A particle in a polyiamond of seven triangles

▲A ▼B ▲C ▼D ▲E ▼F ▲G

These equilateral triangles of side 1 are joined along their common edges. Bound the lowest eigenvalue λ₁ of the continuum −∇² with hard walls. Where is the particle?

Bounds are rounded outwards (lower ones down, upper ones up), and the tabulated levels μ are rounded down. Gaps come from the printed bounds.

The area is 7√3/4, so Faber–Krahn gives λ₁ ≥ 5.994. Along the three lattice directions, chord lengths ℓ are at most (4, 1, 1) in A, B, C, D, E, F and G. Each chord costs at least π²/ℓ², |∇ψ|² is 2/3 of the three squared derivatives' sum, and no triangle has a smaller Σ1/ℓ² than the first, so λ₁ ≥ (2π²/3)(1/16 + 1 + 1) ≥ 13.57.

Crouzeix–Raviart functions are linear on each triangle and match only at edge midpoints. Their lowest level μ obeys μu = 16u − 4s, where s sums u over the other edges of an edge's two triangles. By Collatz–Wielandt, the largest s/u for any positive u on the 6 inner edges bounds μ from below:

edge | u | s | s/u ≤
AB | 5 | 9 | 1.800
BC | 9 | 5 + 11 = 16 | 1.778
CD | 11 | 9 + 11 = 20 | 1.819
DE | 11 | 11 + 9 = 20 | 1.819
EF | 9 | 11 + 5 = 16 | 1.778
FG | 5 | 9 | 1.800

So μ ≥ 16 − 4×20/11 = 96/11, from CD and DE. Liu's bound 1/λ₁ ≤ 1/μ + (0.1893h)² allows for what such functions miss on triangles of side h. With h = 1 it gives λ₁ ≥ 6.648. From above, take a continuous piecewise linear ψ with these values on the lattice with h = 1/2, where dots lie on the wall:

     ·   ·   ·   ·   ·   ·   ·
   ·   9  16  20  20  16   9   ·
 ·   ·   ·   ·   ·   ·   ·   ·   ·

With Σψ² = 1474 and Σψψ′ = 1328 over neighbouring pairs, λ₁ ≤ 32(4422 − 1328)/(4422 + 1328) ≤ 17.22. On finer meshes, the same two methods give:

h | edges | μ | lower | upper | gap/upper | time
1/2 | 33 | 13.00 | 11.64 | 17.22 | 32% | 5 ms
1/4 | 150 | 13.758 | 13.34 | 14.80 | 9.9% | 8 ms
1/8 | 636 | 13.94 | 13.83 | 14.21 | 2.7% | 20 ms
1/16 | 2616 | 13.9954 | 13.968 | 14.060 | 0.65% | 70 ms (also bounding λ₂ to λ₅)

Given λ₂ ≥ 16.5 from the last mesh, Lehmann–Goerisch with 301 quartic functions narrows this to 14.01129 ≤ λ₁ ≤ 14.01146.

From the largest down, the probabilities in the best trial state, and in brackets those of the Crouzeix–Raviart eigenvector at h = 1 (both uncertified), are D 28.6% (27.2%), C 23.1% (22.3%), E 23.1% (22.3%), B 10.9% (11.4%), F 10.9% (11.4%), A 1.7% (2.7%) and G 1.7% (2.7%).